Stretching zero-point energy of 2-isoxazoline

Consider the 5 bonds to hydrogen of 2-isoxazoline (SMILES C1=NOCC1), leaving out all other motion: 1 is C–H (1.092 Å, a = 1.9 Å⁻¹); 2 is C–H (1.104 Å, a = 1.97 Å⁻¹); 3 is C–H (1.101 Å, a = 1.95 Å⁻¹); 4 is C–H (1.104 Å, a = 1.98 Å⁻¹); 5 is C–H (1.100 Å, a = 1.96 Å⁻¹). With Δrᵢ a bond's extension and aᵢ its Morse parameter, let xᵢ = aᵢΔrᵢ ∈ ℝ, pᵢ = −i∂/∂xᵢ and yᵢ = 1 − exp(−xᵢ). Wilson's kinetic matrix and B3LYP/def2-SVP force constants, rounded and without couplings under 0.4%, give symmetric matrices g and f. In cm⁻¹, H = p·gp + y·fy, with

p·gp = 65.5p₁² + 70.4p₂² + 68.9p₃² + 71.1p₄² + 69.7p₅² − 3.2p₂p₃ − 3.5p₄p₅,
y·fy = 39600y₁² + 33300y₂² + 34800(y₃² + y₅²) + 33000y₄² + 680y₂y₃ + 670y₄y₅.

Bound its lowest eigenvalue E. All claims are about this model, not about experiment.

Bounds, including any figure marked "at least", are rounded outwards (lower ones down, upper ones up); within lower bounds, ε and d·η/2 are rounded up, and the bonds' energies down, while the full N is shrunk slightly. The percentages below come from the printed numbers.

Uncoupled, each bond would be a Morse oscillator with energy √(gᵢᵢfᵢᵢ) − gᵢᵢ/4, in all 1594.1529 + 1513.5172 + 1531.2323 + 1513.9887 + 1539.9959 = 7692.8870. Since |2gᵢⱼpᵢpⱼ| ≤ ε(gᵢᵢpᵢ² + gⱼⱼpⱼ²) for ε = |gᵢⱼ|/√(gᵢᵢgⱼⱼ), and likewise for f, paying for the cross terms leaves the shares (1, 0.977, 0.977, 0.975, 0.975) of the gᵢᵢ and (1, 0.99, 0.99, 0.99, 0.99) of the fᵢᵢ. So E ≥ 1594.15 + 1488.62 + 1506.04 + 1487.58 + 1513.13 = 7589.52, and with one quantum in bond 4 the next level is at least 10460.7.

Completing a square with any vector field F(x) gives p·gp ≥ div F − F·g⁻¹F. Take F = N(y − η) for a matrix N with diagonal d, so that div F = Σdᵢ(1 − yᵢ), and put η = f⁻¹d/2. What remains is a quadratic form, and

E ≥ tr N − d·η/2 whenever f − Nᵀg⁻¹N ⪰ 0.

For N = diag(1610.5, 1520.9, 1538.2, 1519.9, 1545.6) that matrix has the pivots 1.37, 426, 2.69, 489, 3.96, and E ≥ 7735.1 − 84.73. The choice N = √(gf) makes the matrix vanish. Its trace is half the sum of the harmonic frequencies 3052.7, 3054.2, 3105.6, 3123.3, 3221.1, which before their rounding is at least 7778.4025. It has d = (1610.53, 1530.91, 1548.25, 1531.53, 1557.19) and η = (0.0203, 0.0228, 0.0220, 0.0230, 0.0222), whose unrounded values give d·η/2 ≤ 85.6913. A rounded version that passes the test exactly is N = [1610.52, 0, 0, 0, 0; 0, 1530.9, −10.31, 0, 0; 0, −9.7, 1548.24, 0, 0; 0, 0, 0, 1531.52, −12.01; 0, 0, 0, −11.14, 1557.18], which gives 7692.669.

From above, take the product of exp(−bᵢ(1 − mᵢ)xᵢ + bᵢyᵢ), with b = (24.59, 21.75, 22.47, 21.54, 22.34) and means ⟨y⟩ = m = (0.0203, 0.0228, 0.022, 0.023, 0.0222). Its energy is 3803.580 (kinetic) + 3804.232 (variances) + 85.764 (m·fm). Ritz's method multiplies it by polynomials in y. Each distance below is to the best opposite bound, 7692.718137 or 7692.718138, relative to the anharmonic correction 85.6913.

method | bound | distance | time
N diagonal | ≥ 7650.37 | 49% | 30 ms
N on bonds that meet (9 entries) | ≥ 7692.7112 | 0.0081% | 20 ms
N full (25 entries) | ≥ 7692.7112 | 0.0081% | 6 ms
degree 0 (1 function) | ≤ 7693.58 | 1.0% | 30 ms
degree 2 (21 functions) | ≤ 7692.732 | 0.016% | 30 ms
degree 4 (126 functions) | ≤ 7692.718151 | 1.6×10⁻⁵% | 50 ms
degree 6 (462 functions) | ≤ 7692.718138 | 1.2×10⁻⁶% | 50 ms

Temple's inequality, with the variance 0.001066 at degree 6 and the next level's bound 10460.7, gives E ≥ 7692.718137. That beats the full N. So 7692.718137 ≤ E ≤ 7692.718138 for 2-isoxazoline, and the uncoupled value is too high by at least 0.16.

Forcing some entries of N to zero, and maximizing its trace again, shows what the 5 kinds of pair with the largest |NᵢⱼNⱼᵢ| are worth; the loss is the fall in the lower bound. Couplings are relative to the geometric mean of the diagonal, and the correlation of the y's is the Ritz state's.

pairs | bonds | in g | in f | correlation | loss
(4,5) | C–H, C–H | −0.025 | 0.010 | −0.017 | 23
(2,3) | C–H, C–H | −0.023 | 0.010 | −0.016 | 20
(1,2) | C–H, C–H | 0 | 0 | 0.000 | <0.3
(1,3) | C–H, C–H | 0 | 0 | 0.000 | <0.3
(1,4) | C–H, C–H | 0 | 0 | 0.000 | <0.3

For other masses, recalculate the full N, and the Ritz value at degree 6 with b and m adapted to the new g. A deuteron on bond 1 makes g₁₁ = 35.33 and 7272.5480 ≤ E ≤ 7272.5549. A deuteron on bond 2 makes g₂₂ = 37.97 and 7293.9304 ≤ E ≤ 7293.9377. A deuteron on bond 3 makes g₃₃ = 37.12 and 7288.5339 ≤ E ≤ 7288.5412. A deuteron on bond 4 makes g₄₄ = 38.34 and 7293.7087 ≤ E ≤ 7293.7160. A deuteron on bond 5 makes g₅₅ = 37.6 and 7286.9532 ≤ E ≤ 7286.9605. In this model deuterium therefore prefers bond 1 (C–H), by at least 14 cm⁻¹.

Gaps and ratios use the printed bounds unless stated. Intermediate decimals and uncertified values are each rounded from full precision. The final lower bound is from Temple's inequality. The rounded N that is printed proves less.